Charge transfer with three strictly correlated electrons on 8 sites of a honeycomb lattice

A finite lattice model has three electrons, at most one per site. Along two unit vectors at 60°, the sites are A (4,0), B (5,0), C (2,1), D (3,1), E (0,2), F (1,2), G (3,2), H (4,2):

        A B
     C D
  E F   G H

The Coulomb pair energy 36/r is rounded to w = 36, 21, 18, 14, 12, 10, 9, 8 at squared distances r² = 1, 3, 4, 7, 9, 12, 16, 19. For 0 ≤ x ≤ 0.7 the mean occupations are ρ = A x, B 0.2, C 0.5, D 0.4, E 0.3, F 0.4, G 0.7 − x, H 0.5. A plan is a mixture of configurations (lists of occupied sites) with these means, and V(x) is the least mean repulsion of any plan.

The pair energies are
   B  C  D  E  F  G  H
A 36 21 36 10 14 21 18
B    14 21  8 10 18 21
C       36 21 36 21 14
D          14 21 36 21
E             36 12  9
F                18 12
G                   36

Lower bounds. For a potential u on the sites, let c be the least of repulsion minus summed u over the 56 configurations. Averaging over a plan gives V(x) ≥ c + Σ u_i ρ_i(x), a line of slope u_A − u_G. Each u below is optimal at the stated x, and a configuration that attains c is in brackets.
1. At x = 0, u = (7, 0, 18, 26, 1, 11, 36, 18) has c = 43 − 44 = −1 (AEG) and Σuρ = 58.3 − 29x, so V ≥ 57.3 − 29x.
2. At x = 0.7, u = (18, 0, 20, 28, 1, 11, 11, 2) has c = 52 − 39 = 13 (ACE) and Σuρ = 34.6 + 7x, so V ≥ 47.6 + 7x.
3. Lines 1 and 2 cross at x ≈ 0.27, where u = (10, 0, 21, 21, 1, 11, 12, 2) has c = 52 − 32 = 20 (ACE) and Σuρ = 33 − 2x, so V ≥ 53 − 2x.
4. Lines 1 and 3 cross at x ≈ 0.16, where u = (10, 0, 21, 21, 1, 11, 28, 18) has c = 63 − 59 = 4 (ACG) and Σuρ = 52.2 − 18x, so V ≥ 56.2 − 18x.

Upper bounds. At both ends, and wherever the highest line changes, a plan attains it:
x = 0: 0.3 DFH + 0.2 CEG + 0.2 CGH + 0.1 BCG + 0.1 BFG + 0.1 DEG costs 0.3·54 + 0.2·54 + 0.2·71 + 0.1·53 + 0.1·46 + 0.1·62 = 57.3.
Lines 1 and 4, x = 1.1/11 = 0.1: 0.4 DFH + 0.2 BCG + 0.2 CEG + 0.1 AEG + 0.1 CGH costs 0.4·54 + 0.2·53 + 0.2·54 + 0.1·43 + 0.1·71 = 54.4.
Lines 4 and 3, x = 3.2/16 = 0.2: 0.4 DFH + 0.2 BCG + 0.1 ACG + 0.1 AEG + 0.1 CEG + 0.1 CEH costs 0.4·54 + 0.2·53 + 0.1·63 + 0.1·43 + 0.1·54 + 0.1·44 = 52.6.
Lines 3 and 2, x = 5.4/9 = 0.6: 0.3 ACH + 0.2 ACE + 0.2 BDF + 0.2 DFH + 0.1 AEG costs 0.3·53 + 0.2·52 + 0.2·52 + 0.2·54 + 0.1·43 = 51.8.
x = 0.7: 0.3 ACH + 0.2 ACE + 0.2 BDF + 0.1 ADE + 0.1 AFH + 0.1 DFH costs 0.3·53 + 0.2·52 + 0.2·52 + 0.1·60 + 0.1·44 + 0.1·54 = 52.5.
Mixing neighbouring plans attains it in between, so V is exact throughout. Its greatest sag below its end-to-end chord is 3.33, and relative to that the largest gap was 89% with 2 lines and 20% with 3.

At a kink two potentials are optimal, so their difference stops a combination of counts n from fluctuating:
x | slope | in every optimal plan
0.1 | −29 → −18 | 3n(AC) − 5n(D) − 8n(G) = −5, and also n(DG) = 1
0.2 | −18 → −2 | n(GH) = 1
0.6 | −2 → 7 | 8n(A) + 7n(D) − n(CG) = 7, and also n(AD) = 1
For any bias b between −18 and −2, V(x) − bx is least at x = 0.2.